Using the spin of an open shell in a 2-RDM bound: 7 electrons in 6 orbitals of the chloromethyl radical with its C–H4 bond stretched to 1.25 Å

The chloromethyl radical (CH₂Cl, SMILES [CH2]Cl), with its C–H4 bond stretched from 1.07 to 1.25 Å. Bond lengths in Å: C–Cl 1.68. We keep 7 electrons in 6 localized ROHF/cc-pVDZ orbitals of the doublet, and freeze the other 18. Filled in the mean field: 1 = s(Cl), 2 = σ(C–Cl), 3 = σ(C–H4). Half filled: 4 = p(C). Empty: 5 = σ*(C–H4), 6 = σ*(C–Cl).

H = Σ h_pq E_pq + ½ Σ (pq|rs)(E_pq E_rs − δ_qr E_ps), where E_pq = a_p†a_q + b_p†b_q, and a and b annihilate up and down electrons. Our bounds are for this finite model, defined by these rounded integrals, with h_pq = h_qp, (pq|rs) = (qp|rs) = (rs|pq) and all others zero. Repulsion integrals under 8 were replaced by their mean field. All energies are in millihartree.
h11 = −3029, h22 = −3457, h33 = −2872, h44 = −2599, h55 = −2177, h66 = −2566, h12 = −266, h13 = 20, h15 = 10, h16 = 204, h23 = −146, h25 = 1, h26 = −93, h35 = −336, h36 = −93, h56 = −69
(11|11) = 624, (11|22) = 407, (11|33) = 211, (11|44) = 270, (11|55) = 213, (11|66) = 399, (22|22) = 671, (22|33) = 364, (22|44) = 435, (22|55) = 367, (22|66) = 566, (33|33) = 650, (33|44) = 445, (33|55) = 603, (33|66) = 389, (44|44) = 520, (44|55) = 435, (44|66) = 451, (55|55) = 611, (55|66) = 393, (66|66) = 545
(12|12) = 22, (14|14) = 14, (16|16) = 45, (23|23) = 12, (24|24) = 22, (25|25) = 14, (26|26) = 131, (34|34) = 39, (35|35) = 154, (36|36) = 22, (45|45) = 25, (46|46) = 27, (56|56) = 22
(11|12) = −10, (11|15) = 12, (11|16) = 38, (11|25) = −14, (11|26) = −104, (11|35) = 29, (11|36) = 22, (11|56) = 14, (22|12) = 41, (22|13) = −9, (22|16) = −71, (22|23) = 22, (22|25) = −12, (22|26) = 12, (22|35) = 88, (22|36) = 33, (22|56) = 8, (33|15) = −11, (33|16) = −38, (33|23) = 10, (33|25) = 30, (33|26) = 93, (33|35) = 16, (44|16) = −42, (44|23) = 16, (44|26) = 99, (44|35) = 108, (44|56) = −13, (55|15) = −10, (55|16) = −39, (55|25) = 26, (55|26) = 96, (66|12) = 17, (66|16) = −48, (66|23) = 17, (66|25) = −8, (66|26) = 46, (66|35) = 102, (66|36) = 20
(12|16) = −27, (12|26) = −18, (16|26) = −12, (16|35) = −13, (23|25) = 9, (23|26) = 12, (23|35) = 16, (23|36) = 13, (23|56) = 11, (24|34) = 15, (24|45) = 10, (24|46) = 22, (25|26) = 8, (25|36) = 9, (25|56) = 14, (26|35) = 41, (26|56) = −11, (34|45) = 27, (34|46) = 13, (35|56) = −8, (36|56) = 18, (45|46) = 8

How cheaply can we narrow the window on the energy E of the lowest doublet, and how much comes from its spin alone? The variational 2-RDM (two-electron reduced density matrix) lower bound, or bootstrap, is a semidefinite program. Its unknowns are the one- and two-body moments (expectation values), and it minimizes ⟨H⟩ under conditions that the true state meets. The moments that it finds, the minimizer, need not be those of any state. They can be taken real, and averaged over spin rotations and the changes of orbitals' signs that leave H unchanged. For an open shell, averaging over rotations makes the program smaller but the bound weaker. We start with the sum rules ⟨N⟩ = 7, ⟨E_pq N⟩ = 7⟨E_pq⟩ and ⟨S²⟩ = ¾, and with ⟨O†O⟩ ≥ 0 for every O that removes two electrons (the P condition), adds two (Q) or moves one (G). Our plan from the start is to take the state with Sz = S in place of the average over rotations. In the first step we compare that with some cheap conditions, and then we set a target for the gap. At each later step we try further conditions, going on to larger ones, up to a limit, if none gains much. We shortlist them by their results, and from that list keep the cheapest that meets the target, or else the cheapest that gains at least two thirds as much as the best.

For orbital 1, say, α1 = a1†a1, β1 = b1†b1, α1′ = 1 − α1, n1 = E11, m1 = 2 − n1, q1 = n1 − 1, S1 is its spin, and s1 projects on single occupation. A configuration lists the number of electrons in each orbital. The upper bound comes from a trial state, here the lowest doublet eigenvector, at −13321.875. Its main configurations, with their weights rounded down, are 222100 97.1%, 220120 1.2%, 202102 0.66%, 221110 0.39%, 212101 0.17%, 211111 0.14%. Numbers are computed in floating point unless they are called proved. Proved bounds are rounded outwards. Unproved energies and gains can be off by 1 in their last digit, as we round them so that they add up. Working uses the printed numbers, an expectation value given without working uses the unrounded moments, and a 0 may be a small number rounded.

Step 1. P, Q and G give −13327.787, which leaves a gap of 5.912. We show a few of the moments, rounded, in units of 10⁻⁴. We mostly pick ones that differ a lot from the trial state's, or that a test below depends on.
moment | meaning | trial state | minimizer
m2m3 | holes in σ(C–Cl) times holes in σ(C–H4) | 22 | 112
m3n5 | holes in σ(C–H4) times electrons in σ*(C–H4) | 556 | 681
m3n6 | holes in σ(C–H4) times electrons in σ*(C–Cl) | 33 | 129
n5n6 | electrons in σ*(C–H4) times electrons in σ*(C–Cl) | 24 | 113
E53 | an electron from σ(C–H4) to σ*(C–H4) | −54 | −53
E53² | a pair from σ(C–H4) to σ*(C–H4) | −2207 | −2385
E43E54 | electrons from σ(C–H4) to p(C) and from p(C) to σ*(C–H4) | −830 | −1163
Against the trial state, the minimizer changes the terms of H that move no electrons by +5.85. Among the others, it saves most on moving a pair from σ(C–H4) to σ*(C–H4) (−2.74), then an electron from σ(C–H4) to σ*(C–H4) (−1.90), then a pair from σ(C–Cl) to σ*(C–Cl) (−1.88).

To find the numbered tests, we scan thousands of simple inequalities and equations at the minimizer, and pick a few that it breaks, favouring short ones with a large estimated gain. For contrast, we sometimes add one that it meets.

Erdahl's T1 condition is ⟨O†O + OO†⟩ ≥ 0 for any sum O of products of three annihilators. The three-body terms cancel.
(1) This tests the amplitude for moving an electron from σ(C–H4) to σ*(C–H4) with the T1 operators u = a3b4a5, v = a3b3a4 and w = a4a5b5, writing (u,v) for ⟨u†v + vu†⟩.
(u,u) = ⟨α3β4α5 + α3′β4′α5′⟩ = ⟨α3′ − α3′β4 − α3′α5 + β4α5⟩ = 174 − 88 − 171 + 87 = 2
(v,v) = ⟨α3β3α4 + α3′β3′α4′⟩ = ⟨α4 + α3′β3′ − α3′α4 − β3′α4⟩ = 4999 + 169 − 87 − 88 = 4993
(w,w) = ⟨α4α5β5 + α4′α5′β5′⟩ = ⟨1 − α4 − α5 − β5 + α4α5 + α4β5 + α5β5⟩ = 10000 − 4999 − 172 − 172 + 85 + 87 + 169 = 4998
(u,v) = ⟨a5†b4†b3a4⟩ = −396
(u,w) = ⟨−a4†b5†b4a3⟩ = 396
(v,w) = ⟨a5†b5†b3a3⟩ = −1193
For O = 19u + v − w, (O,O) = 361(2) + 4993 + 4998 + 38(−396) − 38(396) − 2(−1193) = −16997, which is impossible. The trial state gives 1478.

T2 is like T1, but for products of a creator followed by two annihilators. Braces limit O to some orbitals. Three sets in braces give the orbitals for each of O's three factors. Doublet or quartet limits O to that spin. We can ask that a few orbitals have a positive reduced density matrix, with only the electron numbers and spins that the other orbitals can complete. Its higher moments are new unknowns, shared with any other condition on those orbitals.
A condition's cost is its number of Lagrange multipliers: one for an equation or inequality, and r(r + 1)/2 for each spin block with r rows, which makes 2034 for P, Q and G. Its least eigenvalue is that of its matrix at the current minimizer, in the moments' units, with a row for each distinct product of operators. Its gain is the rise in the bound when we add it and solve again. A density matrix has a row for each allowed state. Higher moments are chosen to make the least eigenvalue as large as possible, even where kept conditions share them.
Instead of averaging over rotations, we can take the member |ψ⟩ of the multiplet with Sz = S. Its up and down moments are then separate unknowns, the sum rules say that N↑ − 4, N↓ − 3 and S₊ = Σ a_p†b_p annihilate it, and each block has one change in Sz instead of one spin.
To search for good orbitals for a type of condition, we estimate the gains of many choices, solve with up to three of the most promising, and list the best. Other candidates may just take the orbitals of a numbered test. In all we solve with 11 conditions, and list 7.
condition | cost | least eigenvalue | gain
(1) alone | 1 | – | 1.110
T1 on {3,4,5} | 37 | −72 | 1.488
quartet T2 on {2,3,5,6} | 300 | −26 | 1.414
quartet T2 on {3,4,5,6}†{2,4,5,6}{3,4,5,6} | 820 | −37 | 2.125
density matrix of {2,3,5,6} | 846 | −1.1 | 3.633
doublet T1 on {3,4,5}{3,5,6}{1,2,3,5,6} | 1035 | −94 | 4.327
P, Q and G for Sz = S | 5772 | – | 4.646
Taking Sz = S gains most in this table, but we put a low cap on the others' cost. Adding all of T1 instead would gain 5.121 at a cost of 2695. As planned, we take Sz = S from now on, and the gap falls to 1.266. We set a target of 0.15.

Step 2. The unit is now 10⁻⁵.
moment | meaning | trial state | minimizer
m3n6 | holes in σ(C–H4) times electrons in σ*(C–Cl) | 334 | 811
q4n5 | excess electrons in p(C) times electrons in σ*(C–H4) | 0 | 46
α2 − β2 | spin density of σ(C–Cl) | 83 | 114
α4 − β4 | spin density of p(C) | 99162 | 99081
E62² | a pair from σ(C–Cl) to σ*(C–Cl) | −16316 | −16771

The negative eigenvalues of the whole T1 matrix, over spin orbitals, add up to −2393 in those units, with most weight on products of the orbitals 356 (11%), 256 (9%), 234 (8%) and 236 (7%). Those of T2 add up to −11893, led by 3†35 (4%), 6†26 (4%), 2†35 (4%) and 3†26 (3%).

(2) The spin of σ*(C–H4) can couple to σ(C–Cl) only while that holds one electron, and S2·S5 is −¾ in a singlet and ¼ in a triplet. So S2·S5 ≤ ¼ s2.
⟨¼ s2 − S2·S5⟩ = ¼(436) − 85 = 24, so it holds. The trial state gives 71.

(3) In a doublet, the spins of σ(C–Cl) and σ*(C–Cl) are correlated equally along every axis, since 3 S2z S6z − S2·S6 has spin 2, which can't couple ½ to ½.
⟨3 S2z S6z − S2·S6⟩ = ⟨−½ α2′α6 + ½ β2′α6 + ½ α2′β6 + a2†b6†b2a6 − ½ β2′β6⟩ = −½(879) + ½(905) + ½(769) + 19 − ½(877) = −22, which is impossible.

(4) X = α4 + β4 − α5 takes integer values, so X(X − 1) ≥ 0.
⟨½X(X − 1)⟩ = ⟨α5 + α4β4 − α4α5 − β4α5⟩ = 1723 + 4 − 1373 − 381 = −27, which is impossible. The trial state gives 0.

T2′ extends T2 by letting each of its two squares add its own single annihilators, on any of the same orbitals, to O. Spin-resolved P, Q and G count only the part of O|ψ⟩ whose spin equals its Sz = M ≥ 0. With O′ = [S₊, O] and O″ = [S₊, O′], its squared norm is ⟨O†O⟩ − ⟨O′†O′⟩/(2M + 2) + ⟨O″†O″⟩/(2(2M + 2)(2M + 3)). The quadrupole sum rules say that all two-body operators of spin 2 have zero expectation in a doublet.
We solve with 16 conditions, and list 11.
condition | cost | least eigenvalue | gain
(4) alone | 1 | – | 0.003
T2 on {5,6}†{4}{4} | 6 | −60 | 0.024
(4) for every choice of orbitals | 30 | – | 0.005
T2 on {4,5} | 116 | −26 | 0.003
quadrupole sum rules | 120 | – | 0.099
T1 on {5}{2,3}{2,3,5,6} | 194 | −108 | 0.215
T2′ on {4,5} | 216 | −26 | 0.003
T2′ on {2,5,6}†{6}{2,3} | 744 | −54 | 0.098
spin-resolved P | 786 | −19 | 0.011
spin-resolved Q | 786 | −35 | 0.025
spin-resolved G | 3294 | −187 | 0.236
We keep T1 on {5}{2,3}{2,3,5,6}, and the gap falls to 1.051.

Step 3.
moment | meaning | trial state | minimizer
m3n6 | holes in σ(C–H4) times electrons in σ*(C–Cl) | 334 | 708
n5n6 | electrons in σ*(C–H4) times electrons in σ*(C–Cl) | 242 | 678
α4 − β4 | spin density of p(C) | 99162 | 99095
α5 − β5 | spin density of σ*(C–H4) | 235 | 277
E62² | a pair from σ(C–Cl) to σ*(C–Cl) | −16316 | −16723

The negative eigenvalues of T1 add up to −1848, led by 236 (13%), 235 (8%), 356 (8%) and 345 (6%). Those of T2 add up to −9577, led by 5†26 (5%), 3†35 (4%), 6†26 (4%) and 6†35 (4%).

(5) In a doublet, the spins of σ(C–H4) and σ*(C–Cl) are correlated equally along every axis, since S3·S6 − 3 S3z S6z has spin 2, which can't couple ½ to ½.
⟨S3·S6 − 3 S3z S6z⟩ = ⟨½ α3′α6 − ½ β3′α6 − ½ α3′β6 − a3†b6†b3a6 + ½ β3′β6⟩ = ½(128) − ½(275) − ½(170) − (−56) + ½(135) = −35, which is impossible.

We solve with 14 conditions, and list 9.
condition | cost | least eigenvalue | gain
T2 on {2,4} | 116 | −16 | 0.002
quadrupole sum rules | 120 | – | 0.118
T2′ on {6}†{3}{3,5,6} | 188 | −44 | 0.013
T2′ on {3,6} | 216 | −42 | 0.007
T1 on {3,6}{2,3,5}{2,5,6} | 526 | −92 | 0.327
T2 on {4}†{2,3,5,6}{2,3,5,6} | 548 | −92 | 0.146
spin-resolved Q | 786 | −25 | 0.012
spin-resolved P | 786 | −12 | 0.008
spin-resolved G | 3294 | −114 | 0.222
We keep T1 on {3,6}{2,3,5}{2,5,6}, and the gap falls to 0.724.

Step 4.
moment | meaning | trial state | minimizer
n5n6 | electrons in σ*(C–H4) times electrons in σ*(C–Cl) | 242 | 613
q4n5 | excess electrons in p(C) times electrons in σ*(C–H4) | 0 | −97
α4 − β4 | spin density of p(C) | 99162 | 99072
α5 − β5 | spin density of σ*(C–H4) | 235 | 265
E52E63 | electrons from σ(C–Cl) to σ*(C–H4) and from σ(C–H4) to σ*(C–Cl) | 692 | 188
Against the trial state, the minimizer changes the terms of H that move no electrons by +1.35. Among the others, it saves most on moving two electrons from σ(C–Cl) and σ(C–H4) to σ*(C–H4) and σ*(C–Cl) (−0.42), then a pair from s(Cl) to σ*(C–Cl) (−0.31), then a pair from σ(C–Cl) to σ*(C–Cl) (−0.24).

The negative eigenvalues of T1 add up to −1472, led by 236 (9%), 456 (9%), 345 (8%) and 445 (7%). Those of T2 add up to −7695, led by 5†35 (4%), 6†26 (4%), 5†26 (4%) and 3†35 (3%).

(6) X = α4 + β4 + β5 − 1 takes integer values, so X(X − 1) ≥ 0.
⟨½X(X − 1)⟩ = ⟨1 − α4 − β4 − β5 + α4β4 + α4β5 + β4β5⟩ = 100000 − 99547 − 475 − 1452 + 30 + 1372 + 22 = −50, which is impossible. The trial state gives 0.

We solve with 26 conditions, and list 12. From a long list like this one we also drop some at random, but never the best of all.
condition | cost | least eigenvalue | gain
(6) alone | 1 | – | 0.016
quadrupole sum rules | 120 | – | 0.122
T1 on {4}{3,4}{2,3,5,6} | 222 | −57 | 0.061
T1 on {1,2,3,6} | 620 | −44 | 0.075
spin-resolved P | 786 | −14 | 0.003
spin-resolved Q | 786 | −25 | 0.021
density matrices of {1,2,5}, {1,3,4}, {2,3,5} and {3,4,5} | 872 | – | 0.155
T2 on {1,3,4} | 1422 | −34 | 0.012
T2′ on {2,3,6}†{4}{3,5,6} | 1496 | −86 | 0.084
T1 on {1,2,3,5,6} | 2660 | −70 | 0.445
spin-resolved G | 3294 | −135 | 0.174
T2′ on {2,3,6}†{3,4,5}{3,4,6} | 5312 | −86 | 0.148
The last addition has raised the gain of spin-resolved Q from 0.012 to 0.021. We keep T1 on {1,2,3,5,6}, and the gap falls to 0.279.

Step 5.
moment | meaning | trial state | minimizer
m1q4 | holes in s(Cl) times excess electrons in p(C) | 0 | −34
n5n6 | electrons in σ*(C–H4) times electrons in σ*(C–Cl) | 242 | 373
α3 − β3 | spin density of σ(C–H4) | 332 | 350
α4 − β4 | spin density of p(C) | 99162 | 99124
E52E63 | electrons from σ(C–Cl) to σ*(C–H4) and from σ(C–H4) to σ*(C–Cl) | 692 | 411

The negative eigenvalues of T1 add up to −409, led by 456 (16%), 445 (10%), 234 (9%) and 345 (8%). Those of T2 add up to −2490, led by 6†26 (4%), 5†35 (4%), 2†26 (3%) and 3†35 (3%).

(7) An orbital that is empty or doubly occupied acts as a spin ½ (Anderson's pseudospin), which adding a pair flips. W = ¼[(n1 − 1)(n4 − 1) − (E14² + E41²)] is a product of the pseudospins of s(Cl) and p(C). It is ¼ or −¾ if neither is singly occupied, and otherwise 0. So W ≤ ¼(1 − s4).
⟨¼(1 − s4) − W⟩ = ⟨½ − ¼ α1′ − ¼ β1′ − ½ α4 − ½ β4 + ¼ α1′α4 + ¼ β1′α4 + ¼ α1′β4 + ¼ β1′β4 + ½ α4β4 + a4†b4†b1a1⟩ = 50000 − ¼(125) − ¼(126) − ½(99563) − ½(439) + ¼(106) + ¼(91) + ¼(2) + ¼(18) + ½(10) + (−1) = −5.5, which is impossible. The trial state gives 0.

We solve with 15 conditions, and list 12.
condition | cost | least eigenvalue | gain
(7) alone | 1 | – | 0.007
density matrix of {1,4} | 26 | – | 0.007
quadrupole sum rules | 120 | – | 0.069
T2′ on {1,4} | 216 | −9.7 | 0.006
spin-resolved Q | 786 | −8.8 | 0.011
spin-resolved P | 786 | −8.9 | 0.004
density matrices of {1,2,4}, {1,3,4}, {1,4,5} and {1,4,6} | 872 | – | 0.035
T1 on {4,5}{3,5,6}{2,3,4,6} | 1572 | −39 | 0.069
spin-resolved G | 3294 | −52 | 0.033
T2′ on {2,3,4,5,6}†{4}{3,4,5,6} | 3900 | −44 | 0.068
all of T1 | 8610 | −45 | 0.102
T2′ on {1,2,3,4,5,6}†{4,5}{3,4,6} | 12702 | −53 | 0.093
We keep the quadrupole sum rules, and the gap falls to 0.210.

Step 6.
moment | meaning | trial state | minimizer
m1q4 | holes in s(Cl) times excess electrons in p(C) | 0 | −25
n5n6 | electrons in σ*(C–H4) times electrons in σ*(C–Cl) | 242 | 317
α3 − β3 | spin density of σ(C–H4) | 332 | 349
α4 − β4 | spin density of p(C) | 99162 | 99136
E52E63 | electrons from σ(C–Cl) to σ*(C–H4) and from σ(C–H4) to σ*(C–Cl) | 692 | 432

The negative eigenvalues of T1 add up to −225, led by 445 (15%), 456 (14%), 446 (11%) and 345 (6%). Those of T2 add up to −1421, led by 6†26 (5%), 5†35 (4%), 2†26 (3%) and 3†35 (3%).

(8) This tests the spins and occupations of p(C) and σ*(C–Cl) with the T2′ operators u = b1†a4b4, v = α4′a6 and w = β4a6.
(u,u) = ⟨β1′α4β4 + β1α4′β4′⟩ = ⟨1 − β1′ − α4 − β4 + β1′α4 + β1′β4 + α4β4⟩ = 100000 − 118 − 99569 − 433 + 95 + 9 + 7 = −9, which is already impossible
(v,v) = ⟨α4′α6 + α4′α6′⟩ = ⟨1 − α4⟩ = 100000 − 99569 = 431
(w,w) = ⟨β4α6 + β4α6′⟩ = ⟨β4⟩ = 433
(u,v) = ⟨−a6†b1†b4a4⟩ = −5
(u,w) = ⟨a6†b1†b4a4⟩ = 5
(v,w) = ⟨β4 − α4β4⟩ = 433 − 7 = 426
For O = 3u + v − w, (O,O) = 9(−9) + 431 + 433 + 6(−5) − 6(5) − 2(426) = −129, which is impossible. The trial state gives 0.

condition | cost | least eigenvalue | gain
(8) alone | 1 | – | 0.008
T2′ on {1,4}†{4}{4,6} | 216 | −11 | 0.010
spin-resolved Q | 786 | −2.0 | 0.005
spin-resolved P | 786 | −0.92 | 0.000
spin-resolved G | 3294 | −8.5 | 0.013
T2 on {2,3,5,6} | 8432 | −12 | 0.026
all of T1 | 8610 | −32 | 0.059
T2 on {1,2,3,4,5,6}†{4,6}{3,4,5} | 10242 | −23 | 0.043
T2 on {1,2,3,5,6}†{2,3,4,5}{2,3,5,6} | 29940 | −24 | 0.106
T2 on {1,2,3,4,5,6}†{4,5,6}{2,3,4,5} | 33420 | −29 | 0.098
We keep T2 on {1,2,3,5,6}†{2,3,4,5}{2,3,5,6}, and the gap falls to 0.104.

That meets the target. All three spin-resolved conditions and the quadrupole sum rules, in place of our additions, would leave 0.946. Leaving out each addition in turn would lose 0.000, 0.000, 0.041, 0.017 and 0.106. So T1 on {1,2,3,5,6}, the costliest that the target can spare, could now be dropped, which would save 2660 and leave a gap of 0.145. For comparison, P, Q and G for Sz = S would leave 0.177 with all of T1 at a cost of 8610, or 0.006 with all of T2′ at a cost of 109632.

For the conditions that we kept, the Lagrange multipliers write H as a constant plus terms with nonnegative expectation values (a sum-of-squares certificate, too long to print). Rounding them and the trial state, checking in exact arithmetic and rounding the result outwards proves −13321.980 ≤ E ≤ −13321.875.
Evaluating the certificate in the trial state shows where the remaining gap is, rounded so as to add up: 0.002 in P, 0.011 in Q, 0.052 in G, 0.009 in T1 on {1,2,3,5,6} and 0.030 in T2 on {1,2,3,5,6}†{2,3,4,5}{2,3,5,6}. The other conditions have under 0.001 each.